Lowest level of a polyomino of 17 squares with free, attractive and repulsive walls

· · · A · ·
· · B C · ·
D E F G · ·
H I J K L M
N O P · · ·
Q · · · · ·

In the union of these 17 unit squares, a particle has the energy ∫|∇ψ|² + ∮αψ², so that ∂ψ/∂n + αψ = 0 on the boundary. Here α = 3 along the right of Q; α = −1 along the left of DHNQ, the top of B and the top of A; and α = 0 (free, or Neumann) on every other wall. Bound the lowest eigenvalue λ, in the continuum, and decide its sign. Then bound the probabilities of some well-occupied squares.

Bounds, including those on probabilities, are rounded outwards (lower ones down, upper ones up). Gaps and the probabilities' ranges come from the printed numbers.

A constant ψ gives λ ≤ (3×1 − 1×6)/17 = −3/17. Along a straight run of squares, the energy per unit probability is at least the lowest level of an interval with the same length and end coefficients.

direction | runs | length | α at the ends | level ≥
along x | A | 1 | 0, 0 | 0
along x | BC | 2 | 0, 0 | 0
along x | DEFG | 4 | −1, 0 | −1.0014
along x | HIJKLM | 6 | −1, 0 | −1.0001
along x | NOP | 3 | −1, 0 | −1.0097
along x | Q | 1 | −1, 3 | −0.6094
along y | ACGK, BFJP | 4 | −1, 0 | −1.0014
along y | DHNQ | 4 | 0, 0 | 0
along y | EIO | 3 | 0, 0 | 0
along y | L, M | 1 | 0, 0 | 0

No square's two runs are cheaper than P's, so slicing gives λ ≥ −2.0111.

From above, try a piecewise bilinear ψ with these corner values:

 ·  ·  · 20 20  ·  ·
 ·  ·  7  7  7  ·  ·
 4  2  2  3  3  ·  ·
 4  2  1  1  1  0  0
 4  1  1  1  0  0  0
 3  1  1  0  ·  ·  ·
 3  0  ·  ·  ·  ·  ·

Summed over A to Q, ∫|∇ψ|² = (1014 + 124 + 96 + 24 + 4 + 16 + 24 + 40 + 4 + 0 + 4 + 4 + 0 + 40 + 0 + 4 + 40)/6 = 719/3 and ∫ψ² = (7068 + 874 + 948 + 336 + 112 + 118 + 156 + 292 + 58 + 36 + 22 + 4 + 0 + 202 + 36 + 22 + 130)/36 = 5207/18. The integral of ψ² is 1507/3 where α = −1 and 1/3 where α = 3. So λ ≤ −4710/5207 ≤ −0.9045.

Hersch's method gives each shared edge its own number p, and adds p∫ψ² over that edge to the energy on one side and −p∫ψ² on the other, which changes nothing in total. Each square then separates into intervals with these Robin coefficients at their ends (α at walls), and λ is at least the lowest square's level. The table gives each interval's two coefficients and its ground state, with rounded constants and coordinates measured within the square, and adds up the exact levels, each rounded down.

square | x ends: ground state | y ends: ground state | level ≥
A | (0, 0): 1 | (1.012, −1): sinh(0.998y + 2.5) | −0.9963
B | (0, −0.029): cosh(0.171x) | (1.109, −1): sinh(0.983y + 1.4) | −0.0293 − 0.9670 = −0.9963
C | (0.029, 0): cos(0.169(1−x)) | (1.009, −1.012): cosh(1.01y + 3.2) | 0.0287 − 1.0251 = −0.9964
D | (−1, 0.721): cosh(1.05(1−x) + 0.85) | (0.102, 0): cos(0.314(1−y)) | −1.0952 + 0.0986 = −0.9966
E | (−0.721, −0.408): cosh(1.13(1−x) − 0.38) | (0.314, 0): cos(0.533(1−y)) | −1.2799 + 0.2837 = −0.9962
F | (0.408, 0.014): cos(0.611x − 0.59) | (0.66, −1.109): cosh(1.17y + 0.64) | 0.3737 − 1.3694 = −0.9957
G | (−0.014, 0): cosh(0.119(1−x)) | (1.129, −1.009): sinh(0.991y + 1.4) | −0.0141 − 0.9823 = −0.9964
H | (−1, 0.789): cosh(1.03(1−x) + 1.0) | (0.199, −0.102): cos(0.273y − 0.63) | −1.0705 + 0.0742 = −0.9963
I | (−0.789, 0.335): cosh(0.916(1−x) + 0.38) | (0.235, −0.314): cosh(0.396y + 0.68) | −0.8387 − 0.1569 = −0.9956
J | (−0.335, 0.004): cosh(0.610(1−x) + 0.0066) | (0.311, −0.66): cosh(0.790y + 0.42) | −0.3725 − 0.6241 = −0.9966
K | (−0.004, 0.962): cos(0.845x + 0.0047) | (0, −1.129): cosh(1.31y) | 0.7143 − 1.7091 = −0.9948
L | (−0.962, 0.759): cosh(0.998(1−x) + 1.0) | (0, 0): 1 | −0.9965
M | (−0.759, 0): cosh(0.998(1−x)) | (0, 0): 1 | −0.9957
N | (−1, 0.793): cosh(1.03(1−x) + 1.0) | (0.344, −0.199): cos(0.270y − 0.91) | −1.0690 + 0.0729 = −0.9961
O | (−0.793, 0.538): cosh(0.861(1−x) + 0.73) | (0, −0.235): cosh(0.505y) | −0.7418 − 0.2547 = −0.9965
P | (−0.538, 0): cosh(0.806(1−x)) | (0, −0.311): cosh(0.588y) | −0.6498 − 0.3461 = −0.9959
Q | (−1, 3): sinh(0.781(1−x) + 0.27) | (0, −0.344): cosh(0.622y) | −0.6094 − 0.3874 = −0.9968

Hence λ ≥ −0.9968, set by Q. Subdividing tightens this. Each row below uses the optimal p on its grid for the lower bound, and Rayleigh–Ritz with piecewise biquadratic functions for the upper one. The best trial state's kinetic energy is 1.00. Graded parts grow as 1:3:5:… from both ends.

parts per side | numbers p | functions | lower | upper | gap/kinetic energy | time
1 | 22 | 93 | −0.9963 | −0.9922 | 0.41% | 10 ms
2 equal | 112 | 321 | −0.9952 | −0.9937 | 0.15% | 20 ms
4 graded | 496 | 1185 | −0.99445 | −0.99406 | 0.039% | 50 ms
8 graded | 2080 | 4545 | −0.994212 | −0.994113 | 0.0099% | 0.2 s
16 graded | 8512 | 17793 | −0.994146 | −0.994120 | 0.0026% | 1.0 s

The attraction pulls λ below zero, which the constant trial state is the first to prove.

Add a potential ±v where the ground state has probability P. As a trial state it gives λ(±v) ≤ λ ± vP, so with λ ≤ −0.994120, Hersch's lower bounds on λ(+v) and λ(−v) confine P.

place | v | λ(+v) ≥ | λ(−v) ≥ | proved range of P | best trial state
A | 0.005 | −0.990729 | −0.997649 | 67.8% to 70.6% | 69.2%
C | 0.05 | −0.989651 | −0.998799 | 8.9% to 9.4% | 9.1%
B | 0.02 | −0.992456 | −0.995911 | 8.3% to 9.0% | 8.6%
D | 0.02 | −0.993564 | −0.994871 | 2.7% to 3.8% | 3.2%